Glauber dynamics of the Ising antiferromagnet in a field on the stack of kagome layers

Every site of the stack of kagome layers (each site has 4 in-plane bonds and 2 interlayer bonds) has a spin + or −. A configuration's weight has a factor 9/10 per in-plane bond with equal spins, 1/3 per interlayer bond with equal spins and 5 per +. At rate 1 each site is redrawn given the rest. Bound the generator's least nonzero decay rate Δ, for all large periodic systems whose sides are multiples of 6 cells.

All bounds and ranges are rounded outwards (lower limits down, upper ones up). The percentage width comes from the printed bounds.

Dobrushin's bound. A one-site difference between two coupled copies heals at rate 1. It spreads to a neighbour no faster than its influence, the total variation by which it changes that neighbour's law. So Δ ≥ 1 − Σ influence. Throughout, outside neighbours are treated as independent, even if shared or adjacent, which only adds cases. A site's law, as one neighbour (the partner) changes, with one row for each value of its odds:
other neighbours | odds +:− without the partner | P(+) if the partner is +, − | influence (decimals rounded up)
in-plane bond (largest only):
in-plane +++, interlayer ++ | 81:200 | 729/2729, 9/29 | 0.0433
in-plane +++, interlayer +− | 729:200 | 6561/8561, 81/101 | 0.0356
in-plane ++−, interlayer ++ | 1:2 | 9/29, 5/14 | 19/406
in-plane ++−, interlayer +− | 9:2 | 81/101, 5/6 | 19/606
in-plane +−−, interlayer ++ | 50:81 | 5/14, 500/1229 | 855/17206
in-plane +−−, interlayer +− | 50:9 | 5/6, 500/581 | 95/3486
in-plane −−−, interlayer ++ | 5000:6561 | 500/1229, 50000/109049 | 0.0517
in-plane −−−, interlayer +− | 5000:729 | 500/581, 50000/56561 | 0.0235
interlayer bond (largest only):
in-plane ++++, interlayer + | 2187:2000 | 729/2729, 6561/8561 | 0.4993
in-plane ++++, interlayer − | 19683:2000 | 6561/8561, 59049/61049 | 0.2009
in-plane +++−, interlayer + | 27:20 | 9/29, 81/101 | 1440/2929
in-plane +++−, interlayer − | 243:20 | 81/101, 729/749 | 0.1714
in-plane ++−−, interlayer + | 5:3 | 5/14, 5/6 | 10/21
in-plane ++−−, interlayer − | 15:1 | 5/6, 45/46 | 10/69
in-plane +−−−, interlayer + | 500:243 | 500/1229, 500/581 | 0.4538
in-plane −−−−, interlayer + | 50000:19683 | 50000/109049, 50000/56561 | 0.4255
With the largest influences rounded up, 1 − (4·0.0517 + 2·0.4993) is about −0.21, so it fails.

Pairs. Minus the generator is a sum H of projectors hₓ = 1 − (conditional average over site x), which commute unless adjacent, so H² ≥ H + Σ{h,h′} over bonds. Also {h,h′} ≥ −c(h + h′), with c the two sites' maximal correlation given the rest. The largest distinct values:
bond | their odds without each other | joint weights | c²
in-plane | 5000:6561, 5000:6561 | [[25000000,36450000], [36450000,43046721]] | 0.00267
interlayer | 2187:2000, 2187:2000 | [[4782969,13122000], [13122000,4000000]] | 0.2493
So the largest c on each bond equals the largest influence, and this gains nothing on Dobrushin.

The coefficient of h may depend on the other sites, which h leaves alone. An exact check shows {h,h′} + ah + a′h′ ≥ 0 with these a, listed by the site's odds without its partner, for partner +, −:
interlayer bond: 2187:2000 → 0.399, 0.615; 19683:2000 → 0.19, 0.461; 50000:19683 → 0.353, 0.713; 50000:2187 → 0.096, 0.463; 27:20 → 0.389, 0.653; 243:20 → 0.162, 0.462; 500:243 → 0.366, 0.711; 500:27 → 0.115, 0.464; 5:3 → 0.381, 0.682; 15:1 → 0.137, 0.463
in-plane bond: 81:200 → 0.038, 0.046; 729:200 → 0.036, 0.042; 6561:200 → 0.007, 0.008; 5000:6561 → 0.045, 0.06; 5000:729 → 0.022, 0.035; 5000:81 → 0.004, 0.006; 1:2 → 0.041, 0.05; 9:2 → 0.031, 0.038; 81:2 → 0.006, 0.007; 50:81 → 0.043, 0.057; 50:9 → 0.027, 0.033; 50:1 → 0.005, 0.006
Over its bonds, a site's a add up, for example, to 0.615 + 0.19 + 4·0.036 = 0.949 amid in-plane ++++, interlayer +−; 2·0.389 + 0.046 + 3·0.041 = 0.947 amid in-plane +++−, interlayer ++; 0.653 + 0.162 + 0.042 + 3·0.031 = 0.95 amid in-plane +++−, interlayer +−; 2·0.381 + 2·0.05 + 2·0.043 = 0.948 amid in-plane ++−−, interlayer ++; 0.682 + 0.137 + 2·0.038 + 2·0.027 = 0.949 amid in-plane ++−−, interlayer +−; 2·0.366 + 0.045 + 3·0.057 = 0.948 amid in-plane +−−−, interlayer ++; 0.711 + 0.115 + 0.022 + 3·0.033 = 0.947 amid in-plane +−−−, interlayer +−. The largest possible sum is 0.95, so Δ ≥ 0.05.

Clusters. A semidefinite program shares the products in H² among the bonds and the connected sets of k sites, so that each set's Σb{h,h′} + Σah is ≥ 0 for every boundary. Then Δ ≥ 1 − Σa, summed over the sets that contain a site.
k | shapes | boundary cases | Δ ≥ (each a constant) | Δ ≥ (each a depends on the neighbours) | unknowns in the latter | seconds
2 | 2 | 133 | fails (≈ −0.21) | 0.0544 | 44 | 0.2
3 | 4 | 2235 | 0.0746 | 0.173 | 241 | 7
Without the positive products of non-neighbours, k = 3 gives 0.132.

Upper bound. Δ ≤ ⟨H²⟩/⟨H⟩ for any test function. Take Σεₓuₓ, with u = 1, −1 on +, − and ε having phases in multiples of π/3 whose differences have mean cosine −1/2 on in-plane bonds and −1 on interlayer bonds (averaging over the pattern's symmetric images gives every such bond that mean). With dₓ = hₓuₓ, the ratio is 1 + 2Σ_bonds Re(ε*ε′)⟨dd′⟩/Σ_sites |ε|²⟨d²⟩. Each average lies between its extremes over all boundary conditions of a surrounding patch:
patch | ⟨d²⟩ | ⟨dd′⟩ in-plane | ⟨dd′⟩ interlayer | Δ ≤
12 sites (0.04 s) | 0.384 to 0.857 | 0.0088 to 0.04 | 0.146 to 0.341 | 0.639
14 sites (0.07 s) | 0.39 to 0.841 | 0.0089 to 0.039 | 0.147 to 0.335 | 0.630
20 sites (1 s) | 0.393 to 0.832 | 0.0093 to 0.0368 | 0.151 to 0.321 | 0.615
Per cell, the last is 1 + (−6·0.0093 − 6·0.151)/(3·0.832). So 0.173 ≤ Δ ≤ 0.615, a width of 72% of the upper bound.